Weighted clusters for the spin-1 Heisenberg model on the triangular lattice

Spins 1 sit on the infinite triangular lattice. Its 2D cell has one site (A), and A(1,0) is A shifted by (1,0) cells. Each cell's three bonds are equivalent, with J = 1: A–A(1,0), A–A(0,1), A–A(1,−1).
H = Σ J Sᵢ·Sⱼ counts each bond once, with ħ = 1. Bound the ground-state energy per site, e.

Bounds are rounded outwards (lower ones down, upper ones up), and a tiny safety margin can shift even round values. Unless stated otherwise, gaps and percentages come from the printed numbers.

Let c be the mean of ⟨S·S⟩ over the bonds. Then e = 3c. Adding angular momenta shows 3c ≥ −3 on a triangle (A, A(1,0), A(0,1)). Multiplying by 1 gives e ≥ −3.0000.

Any state bounds e from above. These repeat a unit along the given cell vectors, perhaps with commuting or disjoint gates on top, so that interval arithmetic can evaluate them on the infinite lattice.
optimized unit | repeated by | e ≤
three unentangled spins | (1,1) (1,−2) | −1.5 + 10⁻⁶
three spins with 9 commuting gates exp(−iθSᶻSᶻ), one a bond, in local axes | (1,1) (1,−2) | −1.7544
one 10-site and one 8-site cluster | (4,−2) (1,4) | −1.6937
one 10-site and one 8-site cluster joined by four 3-site and two 2-site gates | (3,0) (3,−6) | −1.7805

For Anderson's cluster bound, spread one cell's total coupling, 3 for c, over the matching terms in a cluster, to make an operator W. Averaged over its symmetry copies, ⟨W⟩ = e in the ground state, so e ≥ λ for its lowest eigenvalue λ. The weights can be tuned, and other terms added with weights that cancel over equivalent places, since neither changes that average. These are six of 30 clusters tried with tuned weights, each the best trade-off of bound and simplicity in its size range, except V, picked as a weaker contrast:
I, a bond with two of its eight neighbours: A, A(1,0), A(0,1), A(1,−1)
II, a triangle with two of its nine neighbours: A, A(1,0), A(0,1), A(1,1), A(1,−1)
III, A with its six neighbours: A, A(1,0), A(−1,0), A(0,1), A(0,−1), A(1,−1), A(−1,1)
IV, a triangle with five of its nine neighbours: A, A(1,0), A(0,1), A(−1,1), A(1,1), A(1,−1), A(2,0), A(2,−1)
V, a bond with two of its eight neighbours and four further sites: A, A(1,0), A(−1,0), A(2,0), A(−1,−1), A(2,1), A(−2,1), A(3,−1)
VI, a bond with its eight neighbours: A, A(1,0), A(0,1), A(1,−1), A(−1,0), A(2,0), A(0,−1), A(1,1), A(−1,1), A(2,−1)

The table has certified lower bounds on e, with the number of free weights in brackets. The gap is from a row's best bound to the best trial state's energy, relative to that energy's magnitude, 1.7805.
cluster | sites | bonds | equal weights | tuned weights | added pair terms | added four-site terms | gap | seconds
I | 4 | 5 | −3.0001 | −2.4546 (1) | −2.3493 (2) | none free | 32% | <0.1
II | 5 | 7 | −2.6300 | −2.2831 (3) | −2.2501 (6) | −2.2501 (7) | 26% | 0.1
III | 7 | 12 | −2.4742 | −2.0393 (1) | −2.0342 (2) | none free | 14% | 0.2
IV | 8 | 14 | −2.3843 | −2.0393 (7) | −2.0144 (24) | −2.0049 (87) | 13% | 18
V | 8 | 7 | −4.0345 | −3.9877 (2) | −3.9784 (6) | −3.9784 (7) | 123% | 0.6
VI | 10 | 19 | −2.3242 | −2.0051 (5) | −1.9698 (22) | not run | 11% | 12
On VI, tuned weights close 59% of the gap from −2.3242 and added pair terms 6.5%. The 7 sites of III beat the 8 of V by 1.9442.

Number the sites of VI from 1 to 10. Each row's terms share its weight evenly.
for | terms | equal weight | mean in a ground state of that W | tuned weight
c | 1–2 | 3/19 | −1.095 | 0.36
c | 1–3, 1–4, 2–3, 2–4 | 12/19 | −0.431 | 1
c | 1–5, 2–6 | 6/19 | −0.237 | 0.36
c | 1–7, 1–9, 2–8, 2–10 | 12/19 | −0.422 | 0.72
c | 3–8, 3–9, 4–7, 4–10 | 12/19 | −1.145 | 0.29
c | 5–7, 5–9, 6–8, 6–10 | 12/19 | −1.289 | 0.27
Equal weights let c be −1.289 on 5–7 but −0.237 on the equivalent 1–5. Tuning gives these two terms the weights 0.068 and 0.18, and both means become −0.668 in a mixture of the tuned W's lowest states. For total Sᶻ = 0, 1, 2, 3, 4, W's lowest levels are −2.0052, −2.0052, −1.9854, −1.9393, −1.8718, and no other sector goes below the least of them. With these rounded weights, interval Cholesky factorization proves W ≥ −2.0052, so e ≥ −2.0052. The table's −2.0051 comes from a separate certificate, with the weights tuned to seven decimals.

That optimum still tells apart operators that the lattice makes equivalent. Added terms equalize the sets (a), (b) and (c) in turn, each the best of up to four tried, using ten of the 17 further free weights.
set | added terms | mean just before its turn | weight
(a) | S·S on 1–6, 2–5 | −0.296 | 0.164
(a) | S·S on 3–7, 3–10, 4–8, 4–9 | −0.467 | −0.004
(a) | S·S on 7–10, 8–9 | −0.632 | −0.16
(b) | S·S on 1–8, 1–10, 2–7, 2–9 | 0.876 | −0.205
(b) | S·S on 3–4 | 0.910 | 0.062
(b) | S·S on 3–5, 3–6, 4–5, 4–6 | 0.936 | 0.178
(b) | S·S on 7–9, 8–10 | 0.902 | −0.035
(c) | (S·S)² on 1–2 | 1.598 | 0.006
(c) | (S·S)² on 1–3, 1–4, 2–3, 2–4 | 1.579 | 0.004
(c) | (S·S)² on 1–5, 2–6 | 1.569 | 0.027
(c) | (S·S)² on 1–7, 1–9, 2–8, 2–10 | 1.594 | 0.034
(c) | (S·S)² on 3–8, 3–9, 4–7, 4–10 | 1.551 | −0.024
(c) | (S·S)² on 5–7, 5–9, 6–8, 6–10 | 1.496 | −0.047
The six earlier weights are now 0.429, 1.019, 0.448, 0.793, 0.134, 0.177. With this rounding, W ≥ −1.9724, so e ≥ −1.9724, a gain of 0.0328. With unrounded weights, the three steps bring 69%, 23% and 8% of the gain. The table's −1.9698 comes from a separate certificate, with all 22 free weights tuned to seven decimals.

The best lower bound is the table's entry for VI with added pair terms, whose certificate isn't printed. So −1.9698 ≤ e ≤ −1.7805, which is 0.2805 to 0.4698 below the unentangled state's −1.5. Diagonalizing 12 sites with periods (3,0) (2,−4) gives an uncertified −1.9507.